Weighted clusters for the spin-1/2 Heisenberg model in a field on a planar tiling (3.5²; 5⁴; 5⁶), J = (1, 0.2, 0.6), h = 0.3

Spins 1/2 sit on an infinite planar tiling with the polygons (3.5²; 5⁴; 5⁶) around its vertices. Its 2D cell has ten sites (A, B1 to B3, C1 to C6), and B1(−1,1) is B1 shifted by (−1,1) cells. Each cell's 18 bonds form three symmetry classes:
class 1, J₁ = 1: A–B1, A–B1(−1,1), A–B2, A–B2(0,1), A–B3, A–B3(−1,0) (making a connected net)
class 2, J₂ = 0.2: B1–C1, B1–C6, B2–C3(−1,0), B2–C4, B3–C2, B3–C5(0,1) (making three-site paths)
class 3, J₃ = 0.6: C1–C2, C1–C3, C2–C3, C4–C5, C4–C6, C5–C6 (making triangles)
H = Σ J Sᵢ·Sⱼ − h Σ Sᶻᵢ counts each bond once, with h = 0.3 and ħ = 1. Bound the ground-state energy per site, e.

Bounds are rounded outwards (lower ones down, upper ones up), and the levels in the term-by-term sum down. Unless stated otherwise, gaps and percentages come from the printed numbers.

Let c₁, c₂, c₃ be the means of ⟨S·S⟩ over each class and m(A), m(B), m(C) those of ⟨Sᶻ⟩ over each letter's sites. Then e = 0.6 c₁ + 0.12 c₂ + 0.36 c₃ − 0.03 m(A) − 0.09 m(B) − 0.18 m(C). Let each bond take the field 0.05 |J| from an A site, 0.125 |J| from a B site and (3/14)|J| from a C site. One bond splits by its total Sᶻ, with levels −0.25 ± √(0.5² + 0.0375²), 0.1625, 0.3375 in class 1; −0.05 ± √(0.1² + (1/112)²), 9/560, 47/560 in class 2; −0.45, 0.15, 3/140, 39/140 in class 3. Term by term, e ≥ −(3/5) × 0.7515 − (3/5) × 0.1504 − (3/5) × 0.45 > −0.8112.

Any state bounds e from above. These repeat a unit along the given cell vectors, perhaps with commuting or disjoint gates on top, so that interval arithmetic can evaluate them on the infinite lattice.
optimized unit | repeated by | e ≤
ten unentangled spins | (1,0) (0,1) | −0.2339
ten spins with 18 commuting gates exp(−iθSᶻSᶻ), one a bond, in local axes | (1,0) (0,1) | −0.3327
one 14-site and two 3-site clusters | (1,0) (1,−2) | −0.3184
one 10-site cluster joined by one 4-site gate | (1,0) (0,1) | −0.3357

For Anderson's cluster bound, spread one cell's total couplings, 6 for c₁, 1.2 for c₂, 3.6 for c₃, −0.3 for m(A), −0.9 for m(B) and −1.8 for m(C), over the matching terms in a cluster, to make an operator W. Averaged over its symmetry copies, ⟨W⟩ = 10e in the ground state, so e ≥ λ/10 for its lowest eigenvalue λ. The weights can be tuned, and other terms added with weights that cancel over equivalent places, since neither changes that average. These are five of 38 clusters tried with tuned weights, each the best trade-off of bound and simplicity in its size range, except IV, picked as a weaker contrast:
I, C1 with its three neighbours and three further sites: C1, B1, C6, C2, C3, A, A(1,−1)
II, a pentagon with three of its nine neighbours and one further site: A, B1, C1, C2, B3, C3, B2(1,0), B2, B2(0,1)
III, a pentagon with five of its nine neighbours and one further site: A, B1, C1, C2, B3, C3, B2(1,0), B2, B2(0,1), B3(−1,0), B1(−1,1)
IV, a class-3 triangle with its three neighbours and six further sites: C1, C2, C3, B1, B3, B2(1,0), A, A(1,0), A(1,−1), C6, C4(1,0), C5(0,1)
V, a pentagon with seven of its nine neighbours and one further site: A, B1, C1, C2, B3, C3, B2(1,0), A(1,0), A(1,−1), B2, B2(0,1), B3(−1,0), B1(−1,1)

The table has certified lower bounds on e, with the number of free weights in brackets. The gap is from a row's best bound to the best trial state's energy, relative to that energy's magnitude, 0.3357.
cluster | sites | bonds by class | equal weights | tuned weights | added pair terms | added three-site terms | gap | seconds
I | 7 | 2+2+3 | −0.4428 | −0.4322 (4) | −0.4254 (12) | −0.4251 (27) | 27% | 0.6
II | 9 | 4+3+3 | −0.3796 | −0.3717 (6) | −0.3636 (20) | −0.3624 (53) | 8.0% | 2
III | 11 | 6+3+3 | −0.3598 | −0.3474 (8) | −0.3416 (34) | −0.3410 (116) | 1.6% | 9
IV | 12 | 6+6+3 | −0.4331 | −0.4056 (2) | −0.4054 (6) | −0.4053 (15) | 21% | 3
V | 13 | 10+3+3 | −0.3739 | −0.3452 (11) | −0.3408 (55) | not run | 1.5% | 20
On V, tuned weights close 75% of the gap from −0.3739 and added pair terms 12%. The 11 sites of III beat the 12 of IV by 0.0643.

Number the sites of III from 1 to 11. Each row's terms share its weight evenly.
for | terms | equal weight | mean in a ground state of that W | tuned weight
c₁ | 1–2, 1–5 | 2 | −0.324 | 2.206
c₁ | 1–8, 1–9 | 2 | −0.335 | 1.897
c₁ | 1–10, 1–11 | 2 | −0.335 | 1.897
c₂ | 2–3, 4–5 | 0.8 | −0.067 | 0.994
c₂ | 6–7 | 0.4 | −0.590 | 0.206
c₃ | 3–4 | 1.2 | −0.724 | 1.268
c₃ | 3–6, 4–6 | 2.4 | −0.004 | 2.332
m(A) | 1 | −0.3 | −0.343 | −0.3
m(B) | 2, 5 | −9/35 | 0.462 | −0.64
m(B) | 7 | −9/70 | −0.356 | −0.14
m(B) | 8, 9 | −9/35 | 0.473 | −0.06
m(B) | 10, 11 | −9/35 | 0.473 | −0.06
m(C) | 3, 4 | −1.2 | 0.011 | −1.363
m(C) | 6 | −0.6 | 0.359 | −0.437
Equal weights let c₃ be −0.724 on 3–4 but −0.004 on the equivalent 3–6. Tuning gives these two terms the weights 1.3 and 1.2, and both means become −0.242 in a mixture of the tuned W's lowest states. For total Sᶻ = 1/2, 3/2, 5/2, 7/2, 9/2, W's lowest levels are −3.4611, −3.4733, −3.4736, −3.4731, −2.0433, and no other sector goes below the least of them. With these rounded weights, interval Cholesky factorization proves W ≥ −3.4737, so e ≥ −0.3474.

That optimum still tells apart operators that the lattice makes equivalent. Added terms equalize the sets (a), (b) and (c) in turn, each the best of up to four tried, using ten of the 26 further free weights.
set | added terms | mean just before its turn | weight
(a) | SˣSˣ + SʸSʸ on 2–5 | 0.126 | 0.544
(a) | SˣSˣ + SʸSʸ on 2–7, 5–7 | −0.025 | −2.069
(a) | SˣSˣ + SʸSʸ on 2–8, 5–9 | 0.142 | 0.989
(a) | SˣSˣ + SʸSʸ on 8–10, 9–11 | 0.158 | 0.081
(a) | SˣSˣ + SʸSʸ on 10–11 | 0.158 | 0.455
(b) | Sᶻ₂Sᶻ₅ | 0.146 | 0.285
(b) | Sᶻ₂Sᶻ₇, Sᶻ₅Sᶻ₇ | 0.055 | −1.734
(b) | Sᶻ₂Sᶻ₈, Sᶻ₅Sᶻ₉ | 0.160 | 0.961
(b) | Sᶻ₈Sᶻ₁₀, Sᶻ₉Sᶻ₁₁ | 0.172 | 0.075
(b) | Sᶻ₁₀Sᶻ₁₁ | 0.172 | 0.413
(c) | SˣSˣ + SʸSʸ on 2–4, 3–5 | 0.019 | 0.533
(c) | SˣSˣ + SʸSʸ on 2–6, 5–6 | 0.005 | 0.201
(c) | SˣSˣ + SʸSʸ on 3–7, 4–7 | 0.005 | −0.734
The 14 earlier weights are now 2.29, 1.858, 1.852, 1.111, 0.089, 1.236, 2.364, −0.3, −0.971, 0.164, −0.065, −0.028, −1.387, −0.413. With this rounding, W ≥ −3.4183, so e ≥ −0.3419, a gain of 0.0055. With unrounded weights, the three steps bring 49%, 43% and 8% of the gain. The table's −0.3416 comes from a separate certificate, with all 34 free weights tuned to seven decimals.

The best lower bound is the table's entry for V with added pair terms, whose certificate isn't printed. So −0.3408 ≤ e ≤ −0.3357, which is 0.1018 to 0.1069 below the unentangled state's −0.2339.
uncertified mean | optimum of cluster V | best trial state | difference × coefficient in e
c₁ | −0.3277 | −0.3222 | 0.0033
c₂ | 0.0374 | 0.0592 | 0.0026
c₃ | −0.2468 | −0.2486 | −0.0006
m(A) | −0.3325 | −0.3788 | 0.0014
m(B) | 0.4391 | 0.4578 | −0.0017
m(C) | 0.1680 | 0.1676 | 0.0001
The last column adds up to 0.0051, which is cluster V's gap.

Retuning cluster III, without added terms, at other values of h gives these bounds, beside some of its uncertified means:
h | e ≥ | m(A) | m(B) | m(C)
0.1 | −0.3245 | −0.07 | 0.11 | 0.09
0.5 | −0.3870 | −0.33 | 0.46 | 0.17
0.7 | −0.4290 | −0.32 | 0.46 | 0.17
1.1 | −0.5312 | −0.30 | 0.47 | 0.50
Used as a trial state at another h, the original ground state has energy e + (−0.1 m(A) − 0.3 m(B) − 0.6 m(C))(h − 0.3), which can't be below that row's bound. Since e ≤ −0.3357, h = 0.7 gives 0.1 m(A) + 0.3 m(B) + 0.6 m(C) ≤ (−0.4290 + 0.3357)/(−0.4) ≤ 0.234 and h = 0.1 gives 0.1 m(A) + 0.3 m(B) + 0.6 m(C) ≥ (−0.3245 + 0.3357)/0.2 ≥ 0.056.